Ising model on the stretched triangular lattice, with J₁, J₂, J₃, J₆ and h

The infinite stretched triangular lattice consists of the integer points (x, y) with x + y even, with metric R² = x² + 5y². Each site has a spin σ = ±1, and H = Σ J σᵢσⱼ − Σ h σᵢ, counting each pair once, with couplings labelled by symmetry class.

class | R² | example | pairs per site
1 | 4 | (0,0) to (2,0) | 1
2 | 6 | (0,0) to (1,1) | 2
3 | 14 | (0,0) to (3,1) | 2
6 | 24 | (0,0) to (2,2) | 2

Bound the ground-state energy per site, E₀, for (J₁, J₂, J₃, J₆, h) = (4, −1, 1, 1, 6), (3, 1, 1, 1, 13), (3, 3, 1, −1, 15), (−8, −4, 3, 2, 1), (4, 2, 1, 1, 2) and (5, −3, 2, −1, 6).

With spatial averages M = ⟨σ⟩ and C = ⟨σᵢσⱼ⟩, the energy per site is E = J₁C₁ + 2J₂C₂ + 2J₃C₃ + 2J₆C₆ − hM. An inequality that holds in every state of a small cluster can be averaged over all the cluster's symmetry images. That makes it a linear constraint on these moments in any configuration, periodic or not. Below, a, b, c, … are the values on a cluster's sites, in order, and brackets give the classes of their pairs. Each step adds a constraint that the last optimum violates, and minimizes E again. The steps were picked from a wider search, with the final certificate known.

For (4, −1, 1, 1, 6), E = −6M + 4C₁ − 2C₂ + 2C₃ + 2C₆. Term by term, E ≥ −16 at the moments (M, C₁, C₂, C₃, C₆) = (1, −1, 1, −1, −1).
On the pair a (0,0), b (2,0) [in class 1], L₁ = ⟨(1−a)(1−b)⟩ = 1 − 2M + C₁ ≥ 0. It was −2 at the last optimum; now linear programming gives E ≥ −10 at (0, −1, 1, −1, −1).
On the straight row a (0,0), b (1,1), c (2,2) [ab, bc in class 2; ac in 6], ⟨(a−b+c)²⟩ = 3 − 4C₂ + 2C₆ ≥ 1, as the sum is odd, so L₂ = 1 − 2C₂ + C₆ ≥ 0. It was −2; now E ≥ −8 at (0, −1, 0, −1, −1).
On (−2,0), (0,0), (1,1) [ab in 1; bc in 2; ac in 3], (a+b+c)² ≥ 1 gives L₃ = 1 + C₁ + C₂ + C₃ ≥ 0. It was −1; now E ≥ −7 at (1/2, 0, 0, −1, −1).
On (0,0), (3,1) [in class 3], L₄ = ⟨(1−a)(1−b)⟩ = 1 − 2M + C₃ ≥ 0. It was −1; now E ≥ −13/2 at (1/4, −1/2, 0, −1/2, −1).
On (0,0), (2,2) [in class 6], L₅ = ⟨(1−a)(1−b)⟩ = 1 − 2M + C₆ ≥ 0. It was −1/2; now E ≥ −32/5 at (1/5, −3/5, 1/5, −3/5, −3/5).
The certificate is E + 32/5 = (12/5)L₁ + (9/5)L₂ + (8/5)L₃ + (2/5)L₄ + (1/5)L₅, in which no term is negative. From above, a search of periodic cells suggests σ = −1 only where x ≡ 0, 1 mod 5 (5-site cell). Per cell 4 of 5, 4 of 10, 8 of 10 and 8 of 10 pairs are antiparallel, which matches the optimum, so E₀ = −32/5.
Relative to the ordering energy (a uniformly random configuration’s energy minus this one’s), 32/5, the gap went 150%, 56%, 25%, 9.4%, 1.6%, 0, and dropping one constraint reopens it to 25% (L₁), 56% (L₂), 25% (L₃), 4.2% (L₄) or 1.6% (L₅). For general couplings the multipliers are (3J₁ − 2J₂ − 4J₃ − 4J₆ + h)/5 on L₁, (2J₁ − 8J₂ + 4J₃ + 4J₆ − h)/10 on L₂, (2J₁ + 2J₂ + 4J₃ + 4J₆ − h)/5 on L₃, (6J₃ + h − 2J₁ − 2J₂ − 4J₆)/5 on L₄ and (8J₂ + 16J₆ + h − 2J₁ − 4J₃)/10 on L₅. Varying h alone, the proof holds for 4 ≤ h ≤ 14. Below 4 the structure is beaten by σ = −1 only where x ≡ 0, 1 mod 4 (4-site cell), with moments (0, −1, 0, 0, −1). Above 14 it is beaten by σ = +1 everywhere, with moments (1, 1, 1, 1, 1).

For (3, 1, 1, 1, 13), E = −13M + 3C₁ + 2C₂ + 2C₃ + 2C₆. With L₁ to L₅, E ≥ −17/2 at (1/2, 0, −1, 0, 0).
On (0,0), (2,0), (1,1) [ab in 1; ac, bc in 2], (a+b+c)² ≥ 1 gives L₆ = 1 + C₁ + 2C₂ ≥ 0. It was −1; now E ≥ −8 at (1, 1, −1, 1, 1).
On (0,0), (1,1) [in class 2], L₇ = ⟨(1−a)(1−b)⟩ = 1 − 2M + C₂ ≥ 0. It was −2; now E ≥ −22/3 at (1/3, −1/3, −1/3, −1/3, −1/3).
On the parallelogram a (0,0), b (2,0), c (−1,1), d (1,1) [ab, cd in 1; ac, ad, bd in 2; bc in 3], ⟨(a+b+c+d−1)²⟩ = 5 − 8M + 4C₁ + 6C₂ + 2C₃ ≥ 1, so L₈ = 2 − 4M + 2C₁ + 3C₂ + C₃ ≥ 0. It was −4/3; now E ≥ −13/2 at (1/2, 0, 0, 0, 0).
The certificate is E + 13/2 = (7/4)L₁ + (11/8)L₄ + 2L₅ + (1/8)L₇ + (5/8)L₈. Take σ = −1 only where x ≡ 0 mod 4 (4-site cell). Per cell 2 of 4, 4 of 8, 4 of 8 and 4 of 8 pairs are antiparallel, which matches the optimum, so E₀ = −13/2.
Relative to the ordering energy, 13/2, the gap went 31%, 23%, 13%, 0, and dropping one constraint reopens it to 54% (L₁), 28% (L₄), 31% (L₅), 2.6% (L₇) or 13% (L₈). As M = 1/2 − (1/4)L₁ − (1/8)L₄ − (3/8)L₇ + (1/8)L₈, any configuration within ε of E₀ has 1/2 − 3ε ≤ M ≤ 1/2 + (1/5)ε.

For (3, 3, 1, −1, 15), E = −15M + 3C₁ + 6C₂ + 2C₃ − 2C₆. With L₁ to L₈, E ≥ −19/2 at (1/2, 0, 0, 0, 1).
The certificate is E + 19/2 = (5/4)L₁ + (9/8)L₄ + (27/8)L₇ + (7/8)L₈ + 2(1 − C₆). Take σ = −1 only at (0,0), with periods (4,0), (2,2) (4-site cell). Per cell 2 of 4, 4 of 8, 4 of 8 and 0 of 8 pairs are antiparallel, which matches the optimum, so E₀ = −19/2.
Relative to the ordering energy, 19/2, dropping one constraint reopens the gap to 26% (L₁), 16% (L₄), 47% (L₇) or 12% (L₈). For general couplings the multipliers are (2J₁ − 4J₂ − 4J₃ + h)/4 on L₁, (12J₃ + h − 2J₁ − 4J₂)/8 on L₄, (4J₂ + 3h − 6J₁ − 12J₃)/8 on L₇, (2J₁ + 4J₂ + 4J₃ − h)/8 on L₈ and −2J₆ on (1 − C₆). Varying h alone, the proof holds for 10 ≤ h ≤ 22. Below 10 the structure is beaten by σ = −1 only where x ≡ 0 mod 2 (2-site cell), with moments (0, 1, −1, −1, 1). Above 22 it is beaten by σ = +1 everywhere, with moments (1, 1, 1, 1, 1).

For (−8, −4, 3, 2, 1), E = −M − 8C₁ − 8C₂ + 6C₃ + 4C₆. With L₁ to L₈, E ≥ −18 at (0, 1, 1, −1, 1).
On the sites of L₃, (a−b+c)² ≥ 1 gives L₉ = 1 − C₁ − C₂ + C₃ ≥ 0. It was −2; now E ≥ −12 at (0, 1, 0, 0, −1).
The certificate is E + 12 = L₂ + (1/2)L₅ + 6L₉ + 2(1 − C₁) + (5/2)(1 + C₆). Take σ = −1 only where y ≡ 0, 1 mod 4 (4-site cell). Per cell 0 of 4, 4 of 8, 4 of 8 and 8 of 8 pairs are antiparallel, which matches the optimum, so E₀ = −12.
Relative to the ordering energy, 12, the gap went 50%, 0, and dropping one constraint reopens it to 17% (L₂), 4.2% (L₅) or 50% (L₉). The simpler choice of σ = −1 only where y ≡ 0 mod 3 (3-site cell) has moments (1/3, 1, −1/3, −1/3, −1/3), so the certificate's nonzero terms are L₂ = 4/3 and 1 + C₆ = 2/3, and it lies 4/3 + (5/2)·(2/3) = 3 above the lower bound.

For (4, 2, 1, 1, 2), E = −2M + 4C₁ + 4C₂ + 2C₃ + 2C₆. With L₁ to L₉, E ≥ −6 at (0, −1, 0, 0, −1).
The certificate is E + 6 = (3/2)L₃ + (1/2)L₆ + (1/2)L₈ + (1 + C₁) + 2(1 + C₆). Take σ = −1 only where x ≡ 0, 1 mod 4 (4-site cell). Per cell 4 of 4, 4 of 8, 4 of 8 and 8 of 8 pairs are antiparallel, which matches the optimum, so E₀ = −6.
Relative to the ordering energy, 6, dropping one constraint reopens the gap to 25% (L₃) or 17% (L₆). Dropping just L₈ costs nothing. As C₂ = (1/2)L₆ − (1/2)(1 + C₁), any configuration within ε of E₀ has −(1/2)ε ≤ C₂ ≤ ε.

For (5, −3, 2, −1, 6), E = −6M + 5C₁ − 6C₂ + 4C₃ − 2C₆. With L₁ to L₉, E ≥ −17 at (0, −1, 1, −1, 1).
On the sites of L₆, (a+b−c)² ≥ 1 gives L₁₀ = 1 + C₁ − 2C₂ ≥ 0. It was −2; now E ≥ −49/5 at (1/5, −3/5, 1/5, −3/5, 1).
On (1,−1), (0,0), (3,1) [ab in 2; bc in 3; ac in 6], (b+c−a)² ≥ 1 gives L₁₁ = 1 − C₂ + C₃ − C₆ ≥ 0. It was −4/5; now E ≥ −41/5 at (1/5, −3/5, 1/5, −3/5, 1/5).
On a (−2,0), b (0,0), c (1,1), d (3,1), e (0,2), add these lines, whose means follow the arrows:
  −(a + b + c + d) → −4M
  ab + cd → 2C₁
  bc → C₂
  ac + bd + de → 3C₃
  −ae → −C₆
Over 2⁵ states the least sum is −3, so L₁₂ = 3 − 4M + 2C₁ + C₂ + 3C₃ − C₆ ≥ 0. It was −4/5; now E ≥ −23/3 at (1/3, −1/3, 1/3, −1/3, 1/3).
The certificate is E + 23/3 = L₁ + (2/3)L₄ + (8/3)L₁₀ + (4/3)L₁₁ + (2/3)L₁₂. Take σ = −1 only where x − y ≡ 0 mod 3 (3-site cell). Per cell 2 of 3, 2 of 6, 4 of 6 and 2 of 6 pairs are antiparallel, which matches the optimum, so E₀ = −23/3.
Relative to the ordering energy, 23/3, the gap went 122%, 28%, 7.0%, 0, and dropping one constraint reopens it to 8.7% (L₁), 4.3% (L₄), 30% (L₁₀), 11% (L₁₁) or 7.0% (L₁₂). For general couplings the multipliers are (h − 4J₃ − 4J₆)/2 on L₁, (2J₃ + 4J₆ + h − 2J₁ − 2J₂)/3 on L₄, (2J₁ − 4J₂ + 4J₃ + 8J₆ − h)/6 on L₁₀, (h − 2J₁ − 2J₂ − 4J₃ − 14J₆)/6 on L₁₁ and (2J₁ + 2J₂ + 4J₃ + 2J₆ − h)/6 on L₁₂. Varying J₂ alone, the proof holds for −5 ≤ J₂ ≤ −2. Below −5 the structure is beaten by σ = +1 everywhere, with moments (1, 1, 1, 1, 1). Above −2 it is beaten by σ = −1 only where x − y ≡ 0 mod 4 (2-site cell), with moments (0, −1, 0, 0, 1).

The searches whose results were kept took 0.5 s.